Anticommuting sets for the XY model on an infinite three-leg ladder

Each site has a spin ½ with Pauli matrices X, Y, Z, and a string is a product of these. H is the sum of h over all shifts of the site numbers by multiples of 3. Enclose the ground-state energy per cell, e₀, for
  (a) h = 2X₁X₂ + X₁X₄ + 2X₂X₃ + X₂X₅ + X₃X₆ + 2Y₁Y₂ + 2Y₁Y₄ + 2Y₂Y₃ + 2Y₂Y₅ + 2Y₃Y₆
  (b) h = −X₁X₂ − X₁X₄ + 2X₂X₃ − 3X₂X₅ − 3X₃X₆ + Y₁Y₂ + Y₁Y₄ + Y₂Y₃ + Y₂Y₅ + Y₃Y₆

Bounds are rounded outwards (lower ones down, upper ones up). Percentages come from the rounded numbers as printed.

(a) Giving each term its own lowest eigenvalue, e₀ ≥ −17. After averaging the state over shifts, a string and its shifts have the same mean. These terms anticommute:
  X₁X₂ with Y₁Y₄, Y₂Y₃, Y₂Y₅
  X₁X₄ with Y₁Y₂, Y₄Y₅, Y₄Y₇
  X₂X₃ with Y₁Y₂, Y₂Y₅, Y₃Y₆
  X₂X₅ with Y₁Y₂, Y₂Y₃, Y₄Y₅, Y₅Y₆, Y₅Y₈
  X₃X₆ with Y₂Y₃, Y₅Y₆, Y₆Y₉
  Y₁Y₄ with X₄X₅, X₄X₇
  Y₂Y₅ with X₄X₅, X₅X₆, X₅X₈
  Y₃Y₆ with X₅X₆, X₆X₉
A sum Σ aP of mutually anticommuting strings squares to Σ a², so it is at least −√(Σ a²). Splitting the terms into such groups,
  2X₁X₂ + 2Y₂Y₃ ≥ −√(4 + 4) = −2√2
  2Y₁Y₂ + 2X₂X₃ ≥ −√(4 + 4) = −2√2
  2Y₁Y₄ + X₄X₇ ≥ −√(4 + 1) = −√5
  2Y₂Y₅ + X₅X₈ ≥ −√(4 + 1) = −√5
  2Y₃Y₆ + X₆X₉ ≥ −√(4 + 1) = −√5
and e₀ ≥ −4√2 − 3√5 ≥ −12.3651.

Putting a = ⟨P⟩ gives Σ⟨P⟩² ≤ 1 on any such set. These inequalities can be added with weights, even where the sets overlap. The weighted sets
  1 × {X₂X₃, Y₁Y₂}
  1 × {X₁X₂, Y₂Y₃}
  2 × {X₁X₄, Y₁Y₂}
  3 × {X₁X₂, Y₁Y₄}
  2 × {X₂X₅, Y₂Y₃}
  3 × {X₂X₃, Y₂Y₅}
  1 × {X₂X₃, Y₃Y₆}
  2 × {Y₃Y₆, X₆X₉}
add up to 4⟨X₁X₂⟩² + 2⟨X₁X₄⟩² + 5⟨X₂X₃⟩² + 2⟨X₂X₅⟩² + 2⟨X₃X₆⟩² + 3⟨Y₁Y₂⟩² + 3⟨Y₁Y₄⟩² + 3⟨Y₂Y₃⟩² + 3⟨Y₂Y₅⟩² + 3⟨Y₃Y₆⟩² ≤ 15. By Cauchy–Schwarz, with each squared coupling divided by its coefficient in that sum,
  ⟨h⟩² ≤ 15·(4/4 + 1/2 + 4/5 + 1/2 + 1/2 + 4/3 + 4/3 + 4/3 + 4/3 + 4/3) = 299/2,
so e₀ ≥ −√598/2 ≥ −12.2271.

For an upper bound, start from the uniform mixture with X₁X₂ = Y₁Y₂ = Y₃Y₆ = −1, repeated every three sites. With c = cos θ and s = sin θ, U = exp(iθG/2) has U†PU = cP + i·sPG if P anticommutes with G. Apply U, with all its repeats, in turn for
  G = X₁Z₂Y₃, c₁ = 3/5, s₁ = −4/5
  G = Y₁Z₂X₃, c₂ = 40/41, s₂ = 9/41
Only products of the fixed strings have nonzero means in the starting state, so ⟨X₁X₂⟩ = −c₁ = −3/5, ⟨X₁X₄⟩ = ⟨X₂X₅⟩ = ⟨X₃X₆⟩ = 0, ⟨X₂X₃⟩ = −s₂ = −9/41, ⟨Y₁Y₂⟩ = −c₂ = −40/41, ⟨Y₁Y₄⟩ = −s₁² = −16/25, ⟨Y₂Y₃⟩ = s₁ = −4/5, ⟨Y₂Y₅⟩ = −s₁²c₂² = −1024/1681, ⟨Y₃Y₆⟩ = −c₂² = −1600/1681. This gives ⟨h⟩ = 2·(−3/5) + 2·(−9/41) + 2·(−40/41) + 2·(−16/25) + 2·(−4/5) + 2·(−1024/1681) + 2·(−1600/1681) = −9832/1025 ≤ −9.5921.

Hence −12.2271 ≤ e₀ ≤ −9.5921, a gap of 27% of the trial energy's depth below the spectrum's mean (at 0). A ring of 12 sites gives −10.623 (uncertified).

(b) Term by term, e₀ ≥ −15. Grouping the terms,
  −X₁X₂ + Y₂Y₃ ≥ −√(1 + 1) = −√2
  Y₁Y₂ + 2X₂X₃ ≥ −√(1 + 4) = −√5
  Y₁Y₄ − X₄X₇ ≥ −√(1 + 1) = −√2
  Y₂Y₅ − 3X₅X₈ ≥ −√(1 + 9) = −√10
  Y₃Y₆ − 3X₆X₉ ≥ −√(1 + 9) = −√10
and e₀ ≥ −2√2 − √5 − 2√10 ≥ −11.3891.

The weighted sets
  1 × {X₁X₂, Y₁Y₄}
  2 × {X₂X₅, Y₁Y₂}
  1 × {X₂X₅, Y₂Y₃}
  2 × {X₂X₃, Y₂Y₅}
  1 × {X₃X₆, Y₂Y₃}
  1 × {Y₁Y₄, X₄X₇}
  2 × {Y₃Y₆, X₆X₉}
add up to ⟨X₁X₂⟩² + ⟨X₁X₄⟩² + 2⟨X₂X₃⟩² + 3⟨X₂X₅⟩² + 3⟨X₃X₆⟩² + 2⟨Y₁Y₂⟩² + 2⟨Y₁Y₄⟩² + 2⟨Y₂Y₃⟩² + 2⟨Y₂Y₅⟩² + 2⟨Y₃Y₆⟩² ≤ 10. By Cauchy–Schwarz,
  ⟨h⟩² ≤ 10·(1 + 1 + 4/2 + 9/3 + 9/3 + 1/2 + 1/2 + 1/2 + 1/2 + 1/2) = 125,
so e₀ ≥ −5√5 ≥ −11.1804.

For an upper bound, take the state (unnormalized, with Z = 1 on ↑), repeated every three sites:
  5|↑↑↑⟩ + 5|↑↑↓⟩ − 5|↑↓↑⟩ − 4|↑↓↓⟩ − 4|↓↑↑⟩ − 5|↓↑↓⟩ + 5|↓↓↑⟩ + 5|↓↓↓⟩ on sites 1, 2 and 3, with ⟨X₁⟩ = ⟨X₂⟩ = ⟨X₂X₃⟩ = −90/91, ⟨Y₁⟩ = ⟨Y₂⟩ = ⟨Y₃⟩ = 0, ⟨X₃⟩ = ⟨X₁X₂⟩ = 90/91, ⟨Y₁Y₂⟩ = ⟨Y₂Y₃⟩ = −10/91
A term's mean is the product of its parts' means in the blocks. This gives ⟨h⟩ = −90/91 − (−90/91)·(−90/91) + 2·(−90/91) − 3·(−90/91)·(−90/91) − 3·(90/91)·(90/91) − 10/91 − 10/91 ≤ −10.0338.

Hence −11.1804 ≤ e₀ ≤ −10.0338, a gap of 11% of the trial energy's depth below the spectrum's mean (at 0). A ring of 12 sites gives −10.329.